Elementary eigenfunctions of He⁺ beside an antiproton at E = −1/8

An electron in ℝ³ has H = −½Δ − 2/r_A + 1/r_B in atomic units, with A and B fixed R apart. In ξ = (r_A+r_B)/R and η = (r_B−r_A)/R, some eigenfunctions are an exponential times a polynomial. At which distances does that happen for axial angular momentum 0 and energy −1/8? Which levels are these, and what bounds follow at other R?

Bounds are rounded outwards (lower ones down, upper ones up). Slacks come from the printed bounds.

Put p = (1/4)R and ψ = f(ξ)g(η). Then 2r_Ar_B(H + 1/8) acts on fg as X + Y, where
X = −(ξ²−1)∂² − 2ξ∂ + p²(ξ²−1) − 4pξ and Y = −(1−η²)∂² + 2η∂ + p²(1−η²) − 12pη,
the last coefficients being R times the charges' sum 1 and difference 3. A solution needs Xf = αf and Yg = −αg. With s = ξ − 1, X acts as follows on the powers of s that multiply e^(−ps):
1 → −2p − 2ps,
s → −2 + (2p − 2)s.
So it keeps polynomials of degree 1. In w = −η − 1, −Y has the same form, and keeps those of degree 5:
1 → −10p − 10pw,
w → −2 + (−6p − 2)w − 8pw²,
w² → −8w + (−2p − 6)w² − 6pw³,
w³ → −18w² + (2p − 12)w³ − 4pw⁴,
w⁴ → −32w³ + (6p − 20)w⁴ − 2pw⁵,
w⁵ → −50w⁴ + (10p − 30)w⁵.

The leading minors of α minus the first tridiagonal matrix are
α + 2p,
α² + 2α − 4p².
The leading minors of α minus the second tridiagonal matrix begin
α + 10p,
α² + 16pα + 2α + 60p²,
α³ + 18pα² + 8α² + 92p²α + 36pα + 12α + 120p³ − 280p²,
α⁴ + 16pα³ + 20α³ + 56p²α² + 128pα² + 108α² − 64p³α − 976p²α + 192pα + 144α − 240p⁴ − 4480p³ − 3360p².
Eliminating α, the two determinants share a root, for p ≠ 0, exactly when 576p⁶ − 10132p⁴ + 38700p² − 14175 = 0. That has 3 positive roots. The zeros of f on ξ > 1 and of g on |η| < 1 then say which level it is, by Sturm's theorem, and it is named after its united-atom limit.

p ≈ 0.6396, R₀ in [2.5583, 2.5584], α ≈ −2.62: f ≈ (ξ+0.49)e^(−pξ) has no node and g ≈ (η+10.87)(η+6.31)(η+3.39)(η+1.57)(η−0.73)e^(pη) has one node, so this is 2pσ.
p ≈ 2.213, R₀ in [8.852, 8.8521], α ≈ 3.54: f ≈ (ξ−1.25)e^(−pξ) has one node and g ≈ (η+3.56)(η+2.28)(η+1.51)(η+1.10)(η−0.87)e^(pη) has one node, so this is 3pσ.
p ≈ 3.505, R₀ in [14.019, 14.02], α ≈ −8.08: f ≈ (ξ+0.87)e^(−pξ) has no node and g ≈ (η+2.19)(η+1.46)(η+1.09)(η−0.67)(η−0.94)e^(pη) has 2 nodes, so this is 3dσ.

By the virial theorem the product RE falls along a level as R grows. So (−1/8)R₀/R is a lower bound at every R < R₀, and an upper bound at every R > R₀. Here it is beside enclosures from long Laguerre and Legendre series with proved tails, the slack being its distance from their nearer end:
level | R | bound | enclosure | slack/(−E)
2pσ | 2.5 | E ≥ −0.1280 | [−0.1231, −0.1230] | 4.0%
2pσ | 2.7 | E ≤ −0.1184 | [−0.1301, −0.1300] | 8.9%
3pσ | 8 | E ≥ −0.1384 | [−0.1180, −0.1179] | 17%
3pσ | 9 | E ≤ −0.1229 | [−0.1262, −0.1261] | 2.5%
3dσ | 13 | E ≥ −0.1349 | [−0.1159, −0.1158] | 16%
3dσ | 15 | E ≤ −0.1168 | [−0.1327, −0.1326] | 12%